Which operators carry a lower bound: 6 electrons in 5 orbitals of the triplet [CH]C=O

The triplet C₂H₂O (SMILES [CH]C=O, with its heavy atoms numbered from the left). It lies in the xy plane. Bond lengths in Å: C1–C2 1.38; C2–O 1.21. We keep 6 electrons in 5 localized ROHF/cc-pVDZ orbitals of the triplet, and freeze the other 16. Filled in the mean field: 1 = πz(C2–O), 2 = p(O). Half filled: 3 = sp(C1), 4 = pz(C1). Empty: 5 = πz*(C1–C2–O).

Let a_p and b_p remove an up and a down electron from orbital p, and E_pq = a_p†a_q + b_p†b_q. Then H = Σ h_pq E_pq + ½ Σ (pq|rs) (E_pq E_rs − δ_qr E_ps) is defined by these rounded integrals, with h_pq = h_qp and (pq|rs) = (qp|rs) = (rs|pq). Any others are set to zero. That can drop small repulsion integrals. With that and the rounding, this H is only a model of the active space. Energies are in millihartree.
h11 = −2728, h22 = −2854, h33 = −1876, h44 = −1971, h55 = −2114, h14 = 181, h15 = −246, h23 = 1, h45 = 245
(11|11) = 557, (11|22) = 565, (11|33) = 250, (11|44) = 302, (11|55) = 492, (22|22) = 753, (22|33) = 222, (22|44) = 273, (22|55) = 456, (33|33) = 598, (33|44) = 469, (33|55) = 318, (44|44) = 492, (44|55) = 359, (55|55) = 523
(12|12) = 25, (14|14) = 50, (15|15) = 130, (24|24) = 5, (25|25) = 11, (34|34) = 33, (35|35) = 9, (45|45) = 69
(11|14) = −76, (11|15) = 57, (11|23) = 5, (11|45) = −91, (22|14) = −109, (22|15) = 129, (22|23) = 10, (22|45) = −102, (33|14) = 56, (33|15) = −22, (33|23) = −14, (33|45) = 90, (44|14) = 48, (44|15) = −11, (44|23) = −7, (44|45) = 73, (55|14) = −18, (55|15) = −30, (55|45) = −55
(12|24) = −10, (12|25) = 15, (13|34) = 5, (13|35) = 2, (14|15) = −60, (14|23) = −4, (14|45) = 41, (15|23) = 4, (15|45) = −18, (23|45) = −5, (24|25) = −6, (24|34) = −3, (24|35) = −2, (34|35) = 15

E₀ is the lowest energy of this finite-basis H for 6 electrons with total spin 1. ⟨H⟩ is linear in the moments γ_pq = ⟨E_pq⟩ and Γ(pq|rs) = ⟨E_pq E_rs⟩ − δ_qr γ_ps, the spin-free one- and two-electron reduced density matrices (RDMs). As H is real, we can take the state to be real, with γ_pq = γ_qp and Γ(pq|rs) = Γ(rs|pq) = Γ(qp|sr). Minimizing ⟨H⟩ over all values of the moments that meet a chosen set of necessary conditions is a semidefinite program, and gives a lower bound (the variational 2-RDM method, or bootstrap).

Our operators are the excitations E_pq, the triplet excitations M_pq = √6 b_p†a_q, the singlet pairs S_pq = b_q a_p + b_p a_q, the triplet pairs T_pq = √6 a_q a_p, the hole pairs S† and T†, and c_p = √2 a_p and c†. The square roots only clear fractions. Averaging a state over all directions of its spin leaves γ and Γ unchanged, so we always do so, for trial states too. Then γ and Γ determine the averages of our operators' products. Normal ordering gives
⟨E_pq†E_rs⟩ = δ_pr γ_qs + Γ(qp|rs)
⟨M_pq†M_rs⟩ = 3δ_pr γ_qs − Γ(qp|rs) − 2Γ(qs|rp)
⟨S_pq†S_rs⟩ = Γ(pr|qs) + Γ(ps|qr)
⟨T_pq†T_rs⟩ = Γ(pr|qs) − Γ(ps|qr)
For holes, add 2δ_pq w_rs + 2δ_rs w_pq − δ_ps w_rq − δ_rq w_ps to each Γ(pq|rs), where w = δ − γ.

The N-representability conditions that we impose are:
- Sum rules, two for the number of electrons and one for the total spin: R = Σ γ_pp − 6, R_pq = Σ_r Γ(pq|rr) − 5γ_pq and V = Σ Γ(pq|qp) + 10 are zero.
- Box bounds: 0 ≤ γ_pp ≤ 2, 0 ≤ Γ(pp|qq) ≤ 4, and any other γ is within ±1 and Γ within ±2.
- ⟨A†A⟩ ≥ 0 for each single operator A above.
- The square O†O has ⟨O†O⟩ ≥ 0 for every real combination O of the operators in a chosen basis, so that their moment matrix ⟨A†B⟩ is positive semidefinite. It has a block for each type of operator, and the constant 1 counts as type E. Complete blocks give the P (S, T), Q (S†, T†) and G (E, M) conditions.

This H is small enough to diagonalize, so we do that first. To make a trial state, we take the main kets of the exact lowest state, and optimize and round their amplitudes. This trial state, which we don't normalize, gives an upper bound. In its kets, pq creates the singlet pair a_p†b_q† + a_q†b_p†, pp creates a_p†b_p†, and a lone p creates a_p†.
ψ = 100|11 22 3 4⟩ − 15|22 55 3 4⟩ − 11|22 45 1 3⟩ + 9|22 44 1 3⟩ − 8|22 44 3 5⟩ + 3|15 22 3 4⟩ + 2|22 55 1 3⟩
Its energy is U ≈ −9047.330, and its correlation energy, counted from its first ket, is 31. The orbitals hold 1.92, 2.00, 1.00, 1.01 and 0.07 electrons. By the gap we mean U minus the lower bound, and by a gain or loss a rise or fall of the lower bound. We also use E₀ to judge our progress and decide when to stop.

We start with all 111 operators in the basis. The bound is then −9050.77, and the gap is 3.44. Adding the T1 and T2 conditions as well, ⟨O†O + OO†⟩ ≥ 0 for every cubic O, would leave 0.408. The question is which of our operators the bound needs, if we let the gap grow to a limit of about 16. Choices are made before rounding, and ties or very near ties are broken arbitrarily. Gains, losses and computed bounds follow from the rounded gaps, so a very small gain or loss shows as zero. Moments, matrix entries, weights and other diagnostics are each rounded from unrounded values, so they can disagree in the last digits, or show as zero when small. Numbers are computed in floating point unless they are called proved. Proved bounds are rounded outwards, and the windows between them come from the printed numbers, as do percentages. By the minimizer we mean the optimal moments, taken near their analytic centre if they aren't unique.

Leaving aside the smallest blocks:
block | operators | gap without it | gap with no other block
E | 26 | 212.3 | 44.2
M | 25 | 8.25 | 1421
S | 15 | 8.43 | 3132
S† | 15 | 9.70 | 2676
T | 10 | 3.44 | 5963
T† | 10 | 4.29 | 5743

The dual solution is a certificate: it writes ⟨H⟩ as the bound plus nonnegative terms, such as weighted squares. A term's slack is its value in ψ, so the slacks add up to the gap and show where the bound, or ψ, falls short. In a tight certificate, an operator's square can therefore have a large weight only if the operator nearly annihilates ψ. A certificate's split into squares isn't unique, so squares that we quote in different places can come from different splits.

These are some of the certificate's main squares:
weight | operator | slack
271 | E11 + 0.97 E55 + 0.94 E22 − 4.18 + … | 0.25
103 | S15† − 0.48 S14† + 0.22 S11† + … | 0.03
101 | M15 − 0.16 M51 − 0.12 M44 + 0.1 M41 + … | 0.73
34 | S11† − 0.35 S14† − 0.26 S45† + 0.22 S44† + … | 0.13
22 | E44 + 0.81 E14 − 0.75 E15 − 0.64 + … | 0.24
The sum E11 + E55 counts the electrons in πz(C2–O) and πz*(C1–C2–O) together, and that number fluctuates much less than its parts: its variance is 0.014 in ψ, against 0.13 for E11 alone.
Since S15† puts an electron into the nearly full πz(C2–O), it nearly annihilates ψ, and its square averages to only 0.016 there.
To see why M15 and M51 go together, note that M15|22 55 3 4⟩ = −M51|11 22 3 4⟩. These kets have amplitudes −15 and 100 in ψ, so they cancel in M15 − 0.15 M51. Its square averages to 0.055 in ψ, against 0.18 for M15 alone.

We first remove the whole of blocks T, c and c†, which leaves a gap of 3.44. We then try removing each operator in turn, and drop E33, E52, M12, M13, M21, M22, M24, M25, M31, M32, M34, M35, M42, M43, M52, M53, S12, S13, S22, S23, S24, S25, T13†, T14†, T15†, T23†, T34†, T35† and T45†, which add little. That leaves a gap of 3.50. From here we remove one operator at a time. Removing an operator is like adding an infinite ε to its diagonal entry in the moment matrix. As ε grows, the bound falls at the rate Z, the operator's diagonal entry in the certificate's Gram matrix. But Z shrinks as other operators take over, at first over the range r = −Z/(dZ/dε). So Zr is a rough guide to the loss. It is usually too low, and far too low if the others can't take over fully. One extra solve gives Z and r for every operator, from the interior-point solver's Hessian on the central path at a barrier weight of gap/200. The first time, we try every removal by solving again. After that we try the four with the least Zr, five at random, and those that lost least when last tried. We take the one that loses least, and the tables show it with a random sample of the others that we tried.

Next we remove these, with the gap after each: M33 → 3.52; M11 → 3.55; E12 → 3.57; S33† → 3.61.

With 58 operators left, the gap is 3.61. We try 9 removals, and show 7.
operator | Z | r | Zr | loss
E22 | 230 | 0.029 | 6.7 | 268.5
E25 | 12 | 0.013 | 0.16 | 0.23
E53 | 0.070 | 0.55 | 0.039 | 0.07
M45 | 0.77 | 0.059 | 0.045 | 0.07
M54 | 0.035 | 1.2 | 0.042 | 0.04
S23† | 6.1 | 0.0064 | 0.039 | 0.09
S45† | 2.9 | 0.41 | 1.2 | 2.14
We remove M54, which moves an electron from pz(C1) to πz*(C1–C2–O) and flips its spin.
The new minimizer has Γ(55|55) = 0.071 (0.043 in ψ). For A = M55, B = M23, C = M14 and D = M54,
⟨A†A⟩ = 3γ55 − 3Γ(55|55) = 0.0110
⟨A†B⟩ = −Γ(23|55) − 2Γ(25|53) = −0.0064, ⟨B†B⟩ = 3γ33 − 2Γ(22|33) − Γ(23|32) = 0.007
⟨A†C⟩ = −Γ(14|55) − 2Γ(15|54) = 0.012, ⟨B†C⟩ = −2Γ(12|34) − Γ(14|32) = −0.003, ⟨C†C⟩ = 3γ44 − 2Γ(11|44) − Γ(14|41) = 0.14
⟨A†D⟩ = 3γ45 − 3Γ(45|55) = −0.143, ⟨B†D⟩ = −Γ(23|45) − 2Γ(25|43) = −0.051, ⟨C†D⟩ = −Γ(14|45) − 2Γ(15|44) = 0.24, ⟨D†D⟩ = 3γ44 − 2Γ(44|55) − Γ(45|54) = 2.91
So O = A + 0.7B − 0.2C + 0.1D has ⟨O†O⟩ = −0.0091, against 0.082 in ψ.

Next we remove these, with the gap after each: E42 → 3.70; M55 → 3.76; M45 → 3.83; M23 → 3.92.

With 53 operators left, the gap is 3.92. We try 9 removals, and show 7.
operator | Z | r | Zr | loss
E22 | 232 | 0.029 | 6.7 | 273.4
E23 | 20 | 0.031 | 0.62 | 3.28
E53 | 0.13 | 0.60 | 0.078 | 0.15
S15 | 94 | 0.024 | 2.3 | 1.26
S22† | 102 | 0.017 | 1.7 | 205.9
S23† | 5.2 | 0.010 | 0.052 | 0.12
S34† | 16 | 0.0051 | 0.082 | 0.10
We remove S34†, which puts a singlet pair into sp(C1) and pz(C1).
The new minimizer has Γ(14|23) = 0.023 (0.000 in ψ; coefficient −8 in ⟨H⟩, counting every term with this moment) and Γ(11|22) = 3.805 (3.838 in ψ). For A = S12† and B = S34†,
⟨A†A⟩ = 2 − γ11 − γ22 + Γ(11|22) + Γ(12|21) = 0.000
⟨A†B⟩ = Γ(13|24) + Γ(14|23) = 0.025, ⟨B†B⟩ = 2 − γ33 − γ44 + Γ(33|44) + Γ(34|43) = 0
So O = A − B has ⟨O†O⟩ = −0.050, against 0.012 in ψ.

With 52 operators left, the gap is 4.02. We try 9 removals, and show 8.
operator | Z | r | Zr | loss
E22 | 231 | 0.030 | 6.9 | 305
E31 | 0.13 | 0.43 | 0.056 | 0.12
S33 | 2.9 | 0.033 | 0.10 | 0.90
S35 | 18 | 0.020 | 0.36 | 0.21
S45 | 19 | 0.037 | 0.70 | 0.55
S55 | 13 | 0.12 | 1.6 | 5.43
S23† | 4.7 | 0.012 | 0.056 | 0.14
S35† | 0.14 | 0.46 | 0.064 | 0.09
We remove S35†, which puts a singlet pair into sp(C1) and πz*(C1–C2–O).
The new minimizer has Γ(13|31) = −0.995 (−0.972 in ψ; coefficient 0 in ⟨H⟩) and Γ(11|33) = 1.907 (1.919 in ψ). For A = S13† and B = S35†,
⟨A†A⟩ = 2 − γ11 − γ33 + Γ(11|33) + Γ(13|31) = 0
⟨A†B⟩ = −γ15 + Γ(13|35) + Γ(15|33) = −0.083, ⟨B†B⟩ = 2 − γ33 − γ55 + Γ(33|55) + Γ(35|53) = 0.94
So O = A + 0.1B has ⟨O†O⟩ = −0.0072, against 0.028 in ψ.

Next we remove S23†, which leaves a gap of 4.25.

With 50 operators left, the gap is 4.25. We try 16 removals, and show 8.
operator | Z | r | Zr | loss
E21 | 5.5 | 0.013 | 0.072 | 0.14
E53 | 0.34 | 1.1 | 0.37 | 7.85
M14 | 0.79 | 0.14 | 0.11 | 0.22
S11 | 0.19 | 1.3 | 0.25 | 0.27
S34 | 11 | 0.027 | 0.30 | 0.22
S35 | 18 | 0.024 | 0.43 | 0.22
S13† | 7.3 | 0.0068 | 0.050 | 0.10
T12† | 71 | 0.039 | 2.8 | 1.15
We remove S13†, which puts a singlet pair into πz(C2–O) and sp(C1).
The new minimizer has Γ(11|23) = −0.11 (0.00 in ψ; coefficient 10 in ⟨H⟩). For A = S12† and B = S13†,
⟨A†A⟩ = 2 − γ11 − γ22 + Γ(11|22) + Γ(12|21) = 0.00
⟨A†B⟩ = −γ23 + Γ(11|23) + Γ(12|31) = −0.064, ⟨B†B⟩ = 2 − γ11 − γ33 + Γ(11|33) + Γ(13|31) = 0
So O = A + B has ⟨O†O⟩ = −0.13, against 0.028 in ψ.

With 49 operators left, the gap is 4.35. We try 11 removals, and show 8.
operator | Z | r | Zr | loss
E21 | 2.5 | 0.014 | 0.035 | 0.04
E24 | 21 | 0.047 | 1.0 | 39.7
E31 | 0.22 | 0.52 | 0.11 | 0.25
M14 | 0.76 | 0.14 | 0.11 | 0.23
S15 | 95 | 0.025 | 2.4 | 1.30
S33 | 2.3 | 0.036 | 0.083 | 0.92
S34 | 11 | 0.027 | 0.30 | 0.23
S55 | 13 | 0.11 | 1.4 | 5.24
We remove E21, which moves an electron from πz(C2–O) to p(O).
The new minimizer has Γ(25|52) = −0.078 (−0.068 in ψ; coefficient 11 in ⟨H⟩) and γ15 = −0.028 (−0.033 in ψ; coefficient −492 in ⟨H⟩). For A = E25 and B = E21,
⟨A†A⟩ = γ55 + Γ(25|52) = 0.0001
⟨A†B⟩ = γ15 + Γ(12|25) = 0.0045, ⟨B†B⟩ = γ11 + Γ(12|21) = 0.007
So O = A − 0.5B has ⟨O†O⟩ = −0.0027, against 0 in ψ.

Next we remove these, with the gap after each: E25 → 4.39; M14 → 4.63; E31 → 4.77.

With 45 operators left, the gap is 4.77. We try 12 removals, and show 7.
operator | Z | r | Zr | loss
E43 | 17 | 0.0072 | 0.12 | 32.0
S11 | 0.19 | 1.2 | 0.23 | 0.19
S15 | 92 | 0.025 | 2.3 | 1.30
S33 | 2.8 | 0.054 | 0.15 | 0.91
S34 | 8.8 | 0.038 | 0.33 | 0.22
S35 | 21 | 0.024 | 0.50 | 0.22
S14† | 20 | 0.057 | 1.1 | 42.1
We remove S11, which takes a singlet pair from πz(C2–O).
The new minimizer has Γ(45|45) = −0.04 (0.00 in ψ; coefficient 69 in ⟨H⟩). For A = S55, B = S15, C = S44 and D = S11,
⟨A†A⟩ = 2Γ(55|55) = 0.161
⟨A†B⟩ = 2Γ(15|55) = 0.0270, ⟨B†B⟩ = Γ(11|55) + Γ(15|51) = 0.006
⟨A†C⟩ = 2Γ(45|45) = −0.0729, ⟨B†C⟩ = 2Γ(14|54) = −0.0097, ⟨C†C⟩ = 2Γ(44|44) = 0.086
⟨A†D⟩ = 2Γ(15|15) = −0.635, ⟨B†D⟩ = 2Γ(11|15) = −0.063, ⟨C†D⟩ = 2Γ(14|14) = 0.017, ⟨D†D⟩ = 2Γ(11|11) = 3.79
So O = A − 0.9B + 0.7C + 0.15D has ⟨O†O⟩ = −0.015, against 0.044 in ψ.

With 44 operators left, the gap is 4.96. We try 12 removals, and show 6.
operator | Z | r | Zr | loss
E34 | 3.8 | 0.037 | 0.14 | 12.37
E43 | 19 | 0.0080 | 0.15 | 32.0
S14 | 0.55 | 0.42 | 0.23 | 0.34
S34 | 8.0 | 0.038 | 0.30 | 0.21
S35 | 20 | 0.022 | 0.44 | 0.21
T24† | 13 | 0.070 | 0.91 | 1.05
We remove S34, which takes a singlet pair from sp(C1) and pz(C1).
The new minimizer has Γ(33|45) = −0.081 (−0.03 in ψ; coefficient 180 in ⟨H⟩), Γ(35|53) = −0.078 (−0.04 in ψ; coefficient 9 in ⟨H⟩), Γ(33|44) = 1.028, Γ(33|55) = 0.080, Γ(34|43) = −1.003 and Γ(34|53) = 0.057. For O = S35 + 0.6 S34,
⟨O†O⟩ = [Γ(33|55) + Γ(35|53)] + 0.36[Γ(33|44) + Γ(34|43)] + 1.2[Γ(33|45) + Γ(34|53)] = 0.0020 + 0.0090 − 0.0288 = −0.0178, against 0.012 in ψ.

Next we remove S35, which leaves a gap of 5.17.

With 42 operators left, the gap is 5.17. We try 9 removals, and show 5.
operator | Z | r | Zr | loss
E43 | 21 | 0.011 | 0.23 | 32.1
E51 | 2.3 | 0.27 | 0.62 | 2.93
E53 | 0.54 | 1.5 | 0.81 | 15.58
S14 | 0.61 | 0.44 | 0.27 | 0.51
S55† | 1.3 | 0.87 | 1.1 | 24.25
We remove S14, which takes a singlet pair from πz(C2–O) and pz(C1).
The new minimizer has Γ(11|45) = −0.15 (−0.02 in ψ; coefficient −182 in ⟨H⟩) and Γ(45|45) = −0.04 (0.00 in ψ; coefficient 69 in ⟨H⟩). For A = S15, B = S44, C = S55 and D = S14,
⟨A†A⟩ = Γ(11|55) + Γ(15|51) = 0.0058
⟨A†B⟩ = 2Γ(14|54) = −0.0120, ⟨B†B⟩ = 2Γ(44|44) = 0.100
⟨A†C⟩ = 2Γ(15|55) = 0.030, ⟨B†C⟩ = 2Γ(45|45) = −0.085, ⟨C†C⟩ = 2Γ(55|55) = 0.163
⟨A†D⟩ = Γ(11|45) + Γ(14|51) = −0.069, ⟨B†D⟩ = 2Γ(14|44) = 0.208, ⟨C†D⟩ = 2Γ(15|45) = −0.09, ⟨D†D⟩ = Γ(11|44) + Γ(14|41) = 0.97
So O = A − 0.4B − 0.3C + 0.1D has ⟨O†O⟩ = −0.0077, against 0.0072 in ψ.

Next we remove S15, which leaves a gap of 6.35.

With 40 operators left, the gap is 6.35. We try 11 removals, and show 8.
operator | Z | r | Zr | loss
1 | 4429 | 0.0026 | 12 | 447
E32 | 0.19 | 1.1 | 0.21 | 0.85
E43 | 14 | 0.010 | 0.14 | 32.0
M15 | 59 | 0.21 | 12 | 3.97
S33 | 2.2 | 0.078 | 0.17 | 0.74
S44 | 20 | 0.10 | 2.0 | 3.65
S45 | 13 | 0.067 | 0.87 | 1.24
T24† | 16 | 0.056 | 0.90 | 0.93
We remove S33, which takes a singlet pair from sp(C1). That makes E53 matter more: its loss rises from 15.64 to 33.0.
The new minimizer has Γ(35|35) = −0.13 (0.00 in ψ; coefficient 9 in ⟨H⟩), Γ(33|33) = 0.02 and Γ(55|55) = 0.08. For O = S33 + 0.8 S55,
⟨O†O⟩ = 2Γ(33|33) + 1.28Γ(55|55) + 3.2Γ(35|35) = 0.04 + 0.10 − 0.42 = −0.28, against 0.055 in ψ.

Next we remove T25†, which leaves a gap of 7.86.

With 38 operators left, the gap is 7.86. We try 9 removals, and show 6.
operator | Z | r | Zr | loss
E32 | 0.16 | 1.0 | 0.16 | 0.64
E43 | 31 | 0.040 | 1.2 | 102.4
S22† | 51 | 0.057 | 2.9 | 205.6
S24† | 19 | 0.0083 | 0.16 | 24.5
S25† | 5.8 | 0.044 | 0.26 | 85.3
T12† | 27 | 0.014 | 0.38 | 0.20
We remove T12†, which puts a triplet pair into πz(C2–O) and p(O). That makes the constant matter more: its loss rises from 737 to 960.
The new minimizer has Γ(11|22) = 3.79 (3.84 in ψ) and Γ(14|22) = 0.214 (0.197 in ψ; coefficient −218 in ⟨H⟩). For A = T12† and B = T24†,
⟨A†A⟩ = 6 − 3γ11 − 3γ22 + Γ(11|22) − Γ(12|21) = 0
⟨A†B⟩ = 3γ14 + Γ(12|24) − Γ(14|22) = −0.021, ⟨B†B⟩ = 6 − 3γ22 − 3γ44 + Γ(22|44) − Γ(24|42) = 0.002
So O = A + B has ⟨O†O⟩ = −0.040, against 0 in ψ.

Next we remove T24†, which leaves a gap of 8.06.

With 36 operators left, the gap is 8.06. We try 10 removals, and show 7.
operator | Z | r | Zr | loss
E32 | 0.13 | 0.84 | 0.11 | 0.57
E54 | 3.1 | 0.89 | 2.8 | 5.12
M15 | 48 | 0.27 | 13 | 3.51
M44 | 0.66 | 2.0 | 1.3 | 2.38
S12† | 62 | 0.0039 | 0.24 | 104.2
S24† | 17 | 0.0084 | 0.14 | 65.6
S25† | 8.2 | 0.026 | 0.21 | 85.1
We remove E32, which moves an electron from p(O) to sp(C1). That makes E51 matter more: its loss rises from 13.98 to 29.6.
The new minimizer has Γ(15|23) = −0.12 (0.00 in ψ; coefficient 8 in ⟨H⟩) and Γ(15|15) = −0.33 (−0.28 in ψ; coefficient 130 in ⟨H⟩). For A = E15, B = E51, C = E32 and D = E41,
⟨A†A⟩ = γ55 + Γ(15|51) = 0.0772
⟨A†B⟩ = Γ(15|15) = −0.3307, ⟨B†B⟩ = γ11 + Γ(15|51) = 1.898
⟨A†C⟩ = Γ(15|23) = −0.1208, ⟨B†C⟩ = Γ(15|32) = 0.028, ⟨C†C⟩ = γ22 + Γ(23|32) = 1.01
⟨A†D⟩ = Γ(14|15) = 0.0832, ⟨B†D⟩ = Γ(14|51) = 0.043, ⟨C†D⟩ = Γ(14|32) = −0.022, ⟨D†D⟩ = γ11 + Γ(14|41) = 0.94
So O = A + 0.17B + 0.1C − 0.1D has ⟨O†O⟩ = −0.0018, against 0.014 in ψ.

Next we remove S45, which leaves a gap of 9.80.

With 34 operators left, the gap is 9.80. We try 11 removals, and show 6.
operator | Z | r | Zr | loss
E22 | 320 | 0.13 | 42 | 2124
E23 | 41 | 0.22 | 9.0 | 247.6
M44 | 0.55 | 2.0 | 1.1 | 2.05
S55 | 5.6 | 0.21 | 1.2 | 1.79
S24† | 16 | 0.011 | 0.18 | 65.6
S25† | 8.1 | 0.034 | 0.28 | 85.3
We remove S55, which takes a singlet pair from πz*(C1–C2–O). That makes E54 matter more: its loss rises from 26.5 to 47.6.
The new minimizer has Γ(45|45) = −0.19 (0.00 in ψ; coefficient 69 in ⟨H⟩), Γ(44|44) = 0.03 and Γ(55|55) = 0.06. For O = S44 + 0.9 S55,
⟨O†O⟩ = 2Γ(44|44) + 1.62Γ(55|55) + 3.6Γ(45|45) = 0.06 + 0.10 − 0.68 = −0.52, against 0.14 in ψ.

Next we remove S44, which leaves a gap of 11.59.

With 32 operators left, the gap is 11.59. We try 10 removals, and show 6.
operator | Z | r | Zr | loss
E44 | 26 | 0.019 | 0.49 | 29.3
M41 | 0.53 | 1.9 | 1.0 | 1.77
M44 | 0.37 | 2.2 | 0.81 | 1.39
S12† | 58 | 0.0047 | 0.27 | 104.0
S24† | 15 | 0.012 | 0.18 | 65.1
S25† | 11 | 0.022 | 0.24 | 85.3
We remove M44, which flips the spin in pz(C1).
The new minimizer has Γ(15|15) = −0.33 (−0.28 in ψ; coefficient 130 in ⟨H⟩) and Γ(11|55) = 0.041 (0.019 in ψ). For A = M15, B = M51, C = M41 and D = M44,
⟨A†A⟩ = 3γ55 − 2Γ(11|55) − Γ(15|51) = 0.199
⟨A†B⟩ = −3Γ(15|15) = 0.981, ⟨B†B⟩ = 3γ11 − 2Γ(11|55) − Γ(15|51) = 5.68
⟨A†C⟩ = −3Γ(14|15) = −0.26, ⟨B†C⟩ = −2Γ(11|45) − Γ(14|51) = 0.17, ⟨C†C⟩ = 3γ11 − 2Γ(11|44) − Γ(14|41) = 2.89
⟨A†D⟩ = −2Γ(14|45) − Γ(15|44) = 0.39, ⟨B†D⟩ = −2Γ(14|45) − Γ(15|44) = 0.39, ⟨C†D⟩ = 3γ14 − 3Γ(14|44) = −0.01, ⟨D†D⟩ = 3γ44 − 3Γ(44|44) = 2.93
So O = A − 0.2B + 0.1C − 0.1D has ⟨O†O⟩ = −0.029, against 0.024 in ψ.

Next we remove these, with the gap after each: M41 → 14.32; M15 → 15.32; M51 → 15.32.

Every removal that we try now would take the gap past our limit, so we stop. A check of all the removals shows that the cheapest, of S44†, would raise it to 35.5. We end with these 28 operators, for which the bound is −9062.65 and the gap is 15.32:
Block E: all but E12, E21, E25, E31, E32, E33, E42 and E52
Block S†: all but S13†, S23†, S33†, S34† and S35†

Losses don't add. Two operators that can stand in for each other lose more together than the sum, and two that need each other lose less. We try a random 40 of the 287 pairs that share an orbital or a block. These are the three that lose most relative to the sum, the two that lose least, and three more at random:
A | B | without A | without B | without both
1 | E15 | 964 | 138.6 | 1098
E11 | E22 | 672 | 2120 | 2142
E15 | E24 | 138.6 | 40.0 | 177.6
E15 | E54 | 138.6 | 49.0 | 202.7
E34 | E43 | 105.1 | 102.2 | 254.1
E45 | S44† | 232.5 | 20.2 | 378
E54 | S55† | 49.0 | 41.4 | 198.9
S11† | S22† | 71.9 | 205.8 | 227.3

For comparison, a greedy search upwards from an empty basis picks these, with the gap after each: S11†, S14† and S15† → 5545; S55† → 5089; S44† → 4568; S45† → 3964; M21 and M25 → 3480; M24 → 3087; T12†, T24† and T25† → 2430; S22† → 2224; S33† → 2052; S23† → 1948; S12 and S24 → 1749; S25 → 1532; T14† and T15† → 1215; T14, T15 and T45 → 969; S13, S34 and S35 → 805; T13† → 755; T35† → 684.

For a proof in whole numbers, we take the conditions that we chose, and leave out operators or split blocks wherever that loses little. We then search for whole numbers near their sum-of-squares certificate for 10⟨H⟩, by lattice reduction and simulated annealing, having found nothing good enough for 2⟨H⟩ or 4⟨H⟩. Each Gram matrix Z below is given by its lower triangle. It is positive semidefinite, since in Gaussian elimination every pivot is positive, and so Σ Z_AB ⟨A†B⟩ ≥ 0.

1: 40302
E22: −11079 3205
E55: −8230 2022 2111
E11: −8618 2242 1938 1965
E15: −2389 1073 −144 187 1473
E45: 5598 −1474 −1156 −1325 −137 1133
E14: 4311 −1291 −650 −858 −371 718 753
E23: −930 240 140 190 40 −50 −40 566
E44: −1364 364 319 258 38 −42 −102 70 134
E54: 1366 −386 −224 −299 −73 271 228 −50 −16 81
E51: −736 287 16 91 306 −63 −109 40 17 −27 67
E41: 780 −259 −74 −140 −183 127 120 −40 −6 40 −43 37
Pivots: 40302, 159, 68, 18, 241, 17, 15, 113, 0.09, 0.23, 0.10, 0.28

E35: 646
E43: 143 639
E13: 20 50 566
E24: −20 −30 0 562
E34: 195 165 50 −30 257
E53: 45 −45 20 −20 7 10
Pivots: 646, 607, 562, 560, 171, 0.15

S11†: 887
S22†: 63 552
S15†: 256 75 326
S14†: −161 −50 −186 276
S44†: 65 13 −174 14 200
S45†: −154 −30 −16 55 −56 42
S55†: 172 27 24 −22 37 −35 37
Pivots: 887, 548, 246, 169, 4.9, 0.17, 0.04

S12†: 1112
S25†: 150 78
S24†: −100 −60 54
Pivots: 1112, 58, 7.6

Single squares, with |O|² = O†O: 598|E25|² + 230|M11|² + 396|S33†|² + 296|T12†|²
Sum rules: −6552 R + 19 R11 + 1120 R14 − 440 R15 − 261 R22 − 280 R23 + 2481 R33 + 2209 R44 + 1800 R45 + 699 R55 − 283 V
Subtract the averages of all these from 10⟨H⟩. For example, these coefficients of 10⟨H⟩ split as follows:
γ14: 3620 = 8400 (E) + 820 (S†) − 5600 (sum rules)
γ15: −4920 = −5590 (E) − 1530 (S†) + 2200 (sum rules)
γ45: 4900 = 13044 (E) + 856 (S†) − 9000 (sum rules)
Γ(12|21): 250 = −296 (single squares) + 1112 (S†) − 566 (sum rules)
Γ(14|22): −2180 = −3100 (E) − 200 (S†) + 1120 (sum rules)
Γ(14|41): 500 = 790 (E) + 276 (S†) − 566 (sum rules)
Γ(15|15): 1300 = 612 (E) + 688 (S†)
Γ(15|22): 2580 = 2720 (E) + 300 (S†) − 440 (sum rules)
Γ(34|43): 330 = 896 (E) − 566 (sum rules)
The remainder is −90624 − 6γ11 − 2Γ(12|12) − 2Γ(24|24) + 2Γ(25|25) + 2Γ(44|55) + 14Γ(55|55), which by the box bounds is at least −90648.
So E₀ ≥ −90648/10. The computed bound was −9062.65, so this shorter proof gives up 2.15.

With the trial state, we have proved −9064.80 ≤ E₀ ≤ −9047.32, a window of 17.48, or 56% of ψ's correlation energy. Our earlier diagonalization gave E₀ ≈ −9047.71, so the lower bound is off by 17.09 and the upper by 0.39.